The vorticity at which a superconducting ring nucleates in a non-uniform field

The linearized Ginzburg–Landau operator H = (−i∇ − A)² acts on the continuum ring 2/3 < r < 1, with ∂ψ/∂r = 0 at r = 2/3 and ∂ψ/∂r = 0 at r = 1. The field is B = −4 + 4r², in the hole too, plus a line of 0.5 flux quanta at the centre, so A_φ = 0.5/r − 2r + r³. Which angular factor e^(imφ) has the lowest level E, and what is E?

Bounds are rounded outwards (lower ones down, upper ones up). Gaps come from the printed numbers.

The enclosed flux is Φ = 0.5 − 2r² + r⁴ quanta, and sector m has the potential (m − Φ)²/r². Since −0.5 ≤ Φ ≤ −31/162, any m < −1 or m > 0 has a higher potential everywhere than the nearer of those two, and can't be lowest. Put r = 2/3 + (1/3)x and call the radial function f(x). For f > 0 obeying the boundary conditions, a sector's lowest level lies within the range of Hf/f (Barta). When its numerator and denominator are expanded in x^j(1 − x)^(n − j), with n the larger degree, Hf/f is a weighted mean of the ratios of their coefficients. Numerical solutions suggest separating the sectors at 0.4.

m = 0: Hf = [−(104976 + 104976x + 26244x²)f″ − (52488 + 26244x)f′ + (961 + 4960x + 5656x² − 2912x³ − 2540x⁴ + 64x⁵ + 304x⁶ + 64x⁷ + 4x⁸)f]/(11664 + 11664x + 2916x²), with f′(1) = 0 and f′(0) = 0.
  f = 1, f′ = 0,
  Hf/f = (961 + 4960x + 5656x² − 2912x³ − 2540x⁴ + 64x⁵ + 304x⁶ + 64x⁷ + 4x⁸)/(11664 + 11664x + 2916x²).
The ratios are 961/11664 ≈ 0.08, 12648/104976 ≈ 0.12, 67284/411156 ≈ 0.16, 189000/915624 ≈ 0.21, 308610/1268460 ≈ 0.24, 301320/1119744 ≈ 0.27, 172044/615276 ≈ 0.28, 52488/192456 ≈ 0.27, 6561/26244 ≈ 0.25, all below 0.4.

m = −1: Hf = [−(104976 + 104976x + 26244x²)f″ − (52488 + 26244x)f′ + (17161 − 20960x + 9544x² + 2272x³ − 1892x⁴ + 64x⁵ + 304x⁶ + 64x⁷ + 4x⁸)f]/(11664 + 11664x + 2916x²).
  f = 73 + 4x² − 4x³ + x⁴, f′ = 8x − 12x² + 4x³,
  Hf/f = (412945 − 270368x + 2235020x² − 511508x³ − 418843x⁴ − 45376x⁵ + 15080x⁶ + 14768x⁷ − 640x⁸ − 896x⁹ + 64x¹⁰ + 48x¹¹ + 4x¹²)/(851472 + 851472x + 259524x² − 23328x⁴ + 2916x⁶).
The ratios are 412945/851472 ≈ 0.485, 4684972/11069136 ≈ 0.423, 26515342/65822868 ≈ 0.403, 97816352/236750040 ≈ 0.413, 255350540/573626772 ≈ 0.445, 484222992/986307840 ≈ 0.491, 671008536/1233989964 ≈ 0.544, 676614600/1131857064 ≈ 0.598, 489482757/755375220 ≈ 0.648, 246875364/357711552 ≈ 0.690, 82232658/114097248 ≈ 0.721, 16218792/22009968 ≈ 0.737, 1430298/1942056 ≈ 0.736, all above 0.4.

So the ground state has m = 0. Polynomials fitted to flatten Hf/f about the numerical energies, checked exactly, for it and for m = −1, which lies about 0.363 higher:
degree | E ≥ | E ≤ | m = −1 level ≥ | ≤ | E's gap/splitting | seconds
3 | 0.162 | 0.248 | 0.44 | 0.90 | 0.24 | 0.01
4 | 0.2154 | 0.2233 | 0.538 | 0.629 | 0.022 | 0.01
6 | 0.219115 | 0.219169 | 0.5809 | 0.5828 | 1.5e-4 | 0.02
8 | 0.2191401 | 0.2191419 | 0.581850 | 0.581889 | 5.0e-6 | 0.02

The candidate sectors' lowest levels are about 0.582 (m = −1) and 0.219 (m = 0).

The lowest sector as B is scaled, with the flux line fixed:
factor | m | lower | upper
0.3 | 0 | 0.0834 | 0.0835
0.55 | 0 | 0.0045 | 0.0046
0.85 | 0 | 0.0966 | 0.0967
1 | 0 | 0.2191 | 0.2192
1.1 | 0 | 0.3290 | 0.3291
So E is lower at factor 0.55 than at 0.3, although the field is stronger.